A ground-state bootstrap for a spin-½ chain with XIZ, ZIX, XYY, YYX and X terms

Each site n ∈ ℤ has a spin ½, with Pauli matrices Xₙ, Yₙ, Zₙ, and

H = Σₙ [XₙZₙ₊₂ + ZₙXₙ₊₂ + 0.5 (XₙYₙ₊₁Yₙ₊₂ + YₙYₙ₊₁Xₙ₊₂) − Xₙ].

Without a trial state, bound ⟨ZₙXₙ₊₂⟩ and the energy per site, e, in every translation-invariant ground state.

Bounds are rounded outwards (lower ones down, upper ones up). Widths and percentages come from the printed bounds.

A ground state is stationary and no local operator A can lower its energy, so ⟨[H, A]⟩ = 0 and ⟨A†[H, A]⟩ ≥ 0. Here

[H, Xₙ] = 2i(Xₙ₋₂Yₙ + YₙXₙ₊₂ − 0.5Xₙ₋₂Yₙ₋₁Zₙ − 0.5Xₙ₋₁ZₙYₙ₊₁ − 0.5Yₙ₋₁ZₙXₙ₊₁ − 0.5ZₙYₙ₊₁Xₙ₊₂),
[H, Yₙ] = 2i(−Zₙ − Xₙ₋₂Xₙ + Zₙ₋₂Zₙ − XₙXₙ₊₂ + ZₙZₙ₊₂ + 0.5Yₙ₋₂Yₙ₋₁Zₙ + 0.5ZₙYₙ₊₁Yₙ₊₂),
[H, Zₙ] = 2i(Yₙ − Zₙ₋₂Yₙ − YₙZₙ₊₂ + 0.5Xₙ₋₂Yₙ₋₁Xₙ − 0.5Yₙ₋₂Yₙ₋₁Yₙ + 0.5Xₙ₋₁XₙYₙ₊₁ + 0.5Yₙ₋₁XₙXₙ₊₁ + 0.5XₙYₙ₊₁Xₙ₊₂ − 0.5YₙYₙ₊₁Yₙ₊₂).

A semidefinite program over locally translation-invariant density matrices on four spins gives only ⟨ZₙXₙ₊₂⟩ ≥ −1. Each line adds one equation, or the real part of one inequality, rescaled and with its strings translated to the origin. It was picked for its gain and brevity, from up to 12 violated ones tried at that step. Its value at the previous optimum and the program's new bound follow. Any last steps that gained almost nothing are left out.
- A = X₁Y₂: ⟨3X₁Z₂ + Z₁X₃ + 2X₁X₂X₃ − 2Y₁Y₂X₃ − 2Z₁X₂Z₃ + 2X₁X₂X₄ − 2X₁Z₂Z₄ − 2X₁Y₃Y₄ + X₁Y₂Z₃Y₄ − X₁Z₂Y₃Y₄⟩ = 0 (was −1.00), and still ⟨ZₙXₙ₊₂⟩ ≥ −1.
- A = Z₁Y₂: ⟨X₁X₂ + 2Y₁Y₂ − 2Z₁Z₂ + X₁X₃ − Y₁Y₃ − 2X₁Z₂X₃ − 2Y₁Y₂Z₃ + 2Z₁Z₂Z₃ − 2Z₁X₂X₄ + 2Z₁Z₂Z₄ − 2Z₁Y₃Y₄ + X₁Y₂X₃Y₄ − Y₁Y₂Y₃Y₄ + Z₁Z₂Y₃Y₄⟩ = 0 (was 1.00), and now ⟨ZₙXₙ₊₂⟩ ≥ −0.993.
- A = Y₁X₂: ⟨3Z₁X₂ + X₁Z₃ + 2X₁X₂X₃ − 2X₁Y₂Y₃ − 2Z₁X₂Z₃ − 2Y₁Y₂X₄ + 2X₁X₃X₄ − 2Z₁Z₃X₄ − Y₁Y₂Z₃X₄ + Y₁Z₂Y₃X₄⟩ = 0 (was −0.44), and now ⟨ZₙXₙ₊₂⟩ ≥ −0.989.

Starting afresh from ⟨ZₙXₙ₊₂⟩ ≤ 1:
- A = Y₁Y₂: ⟨2X₁ − 4X₁Z₃ − 4Z₁X₃ − X₁Y₂Y₃ − Y₁Y₂X₃⟩ ≥ 0 (was −4.00), and still ⟨ZₙXₙ₊₂⟩ ≤ 1.
- A = X₁Y₂: ⟨3X₁Z₂ + Z₁X₃ + 2X₁X₂X₃ − 2Y₁Y₂X₃ − 2Z₁X₂Z₃ + 2X₁X₂X₄ − 2X₁Z₂Z₄ − 2X₁Y₃Y₄ + X₁Y₂Z₃Y₄ − X₁Z₂Y₃Y₄⟩ = 0 (was 2.00), and now ⟨ZₙXₙ₊₂⟩ ≤ 0.846.
- A = Y₁X₂: ⟨3Z₁X₂ + X₁Z₃ + 2X₁X₂X₃ − 2X₁Y₂Y₃ − 2Z₁X₂Z₃ − 2Y₁Y₂X₄ + 2X₁X₃X₄ − 2Z₁Z₃X₄ − Y₁Y₂Z₃X₄ + Y₁Z₂Y₃X₄⟩ = 0 (was −0.91), and now ⟨ZₙXₙ₊₂⟩ ≤ 0.828.
- A = Z₁Y₂: ⟨X₁X₂ + 2Y₁Y₂ − 2Z₁Z₂ + X₁X₃ − Y₁Y₃ − 2X₁Z₂X₃ − 2Y₁Y₂Z₃ + 2Z₁Z₂Z₃ − 2Z₁X₂X₄ + 2Z₁Z₂Z₄ − 2Z₁Y₃Y₄ + X₁Y₂X₃Y₄ − Y₁Y₂Y₃Y₄ + Z₁Z₂Y₃Y₄⟩ = 0 (was −0.88), and now ⟨ZₙXₙ₊₂⟩ ≤ 0.797.

Starting afresh from e ≤ 2.321:
- A = 3Y₁Y₂ − Z₁Z₂: ⟨32X₁ − 6X₁Z₂ − 6Z₁X₂ − 38X₁Z₃ − 38Z₁X₃ − 6X₁Z₄ − 6Z₁X₄ − 10X₁Y₂Y₃ − 10Y₁Y₂X₃ − 3Y₁Y₂X₄ − 3X₁Y₃Y₄⟩ ≥ 0 (was −87.58), and now e ≤ 0.540.
- A = Z₁Y₂: ⟨2X₁ − 3X₁Z₃ − 3Z₁X₃ − 2X₁Y₂Y₃ − Y₁Y₂X₃⟩ ≥ 0 (was −1.11), and now e ≤ 0.318.
- A = Y₁: ⟨2Z₁ + 4X₁X₃ − 4Z₁Z₃ − Y₁Y₂Z₃ − Z₁Y₂Y₃⟩ = 0 (was 4.11), and now e ≤ 0.235.

The state may be averaged over complex conjugation and over the Pauli strings that commute with H, which settles many equations. With the remaining ones that fit the window (for single strings A within it), and the inequalities of all A on k adjacent spins, the bounds are as follows. Widths are those of e, relative to the estimate |e| ≈ 1.96943 from the trial state below.

spins | k | equations | ⟨ZₙXₙ₊₂⟩ | e | width / |e| | time
3 | 1 | 1 | −1 to 0.807 | −2.407 to 0.001 | 122% | 0.08 s
4 | 2 | 5 | −0.988 to 0.471 | −2.321 to 0.001 | 118% | 0.2 s
5 | 3 | 22 | −0.620 to −0.177 | −1.9958 to −0.638 | 69% | 2 s
6 | 3 | 92 | −0.601 to −0.249 | −1.981 to −0.710 | 65% | 31 s

A matrix-product state of bond dimension 32 has ⟨ZₙXₙ₊₂⟩ = −0.5529 and proves e ≤ −1.96943. On five spins:

conditions | ⟨ZₙXₙ₊₂⟩
equations only | −0.690 to 0.690
equations, k = 1 | −0.690 to 0.460
equations, k = 2 | −0.690 to 0.397
equations, k = 3 | −0.620 to −0.177
e ≤ −1.96943 only | −0.635 to −0.510
equations, k = 3, e ≤ −1.96943 | −0.596 to −0.547

The interval from commutators, of width 0.443, is 3.5 times wider than the one from the trial energy, of width 0.125. On five spins positivity alone gives e ≥ −1.9967, and commutators raise that to −1.9958, closing about 3% of its gap to −1.96943. Without a trial state, the best bounds are −0.601 ≤ ⟨ZₙXₙ₊₂⟩ ≤ −0.249 and −1.981 ≤ e ≤ −0.710. They come from the first table's row for six spins. The programs' certificates are not printed.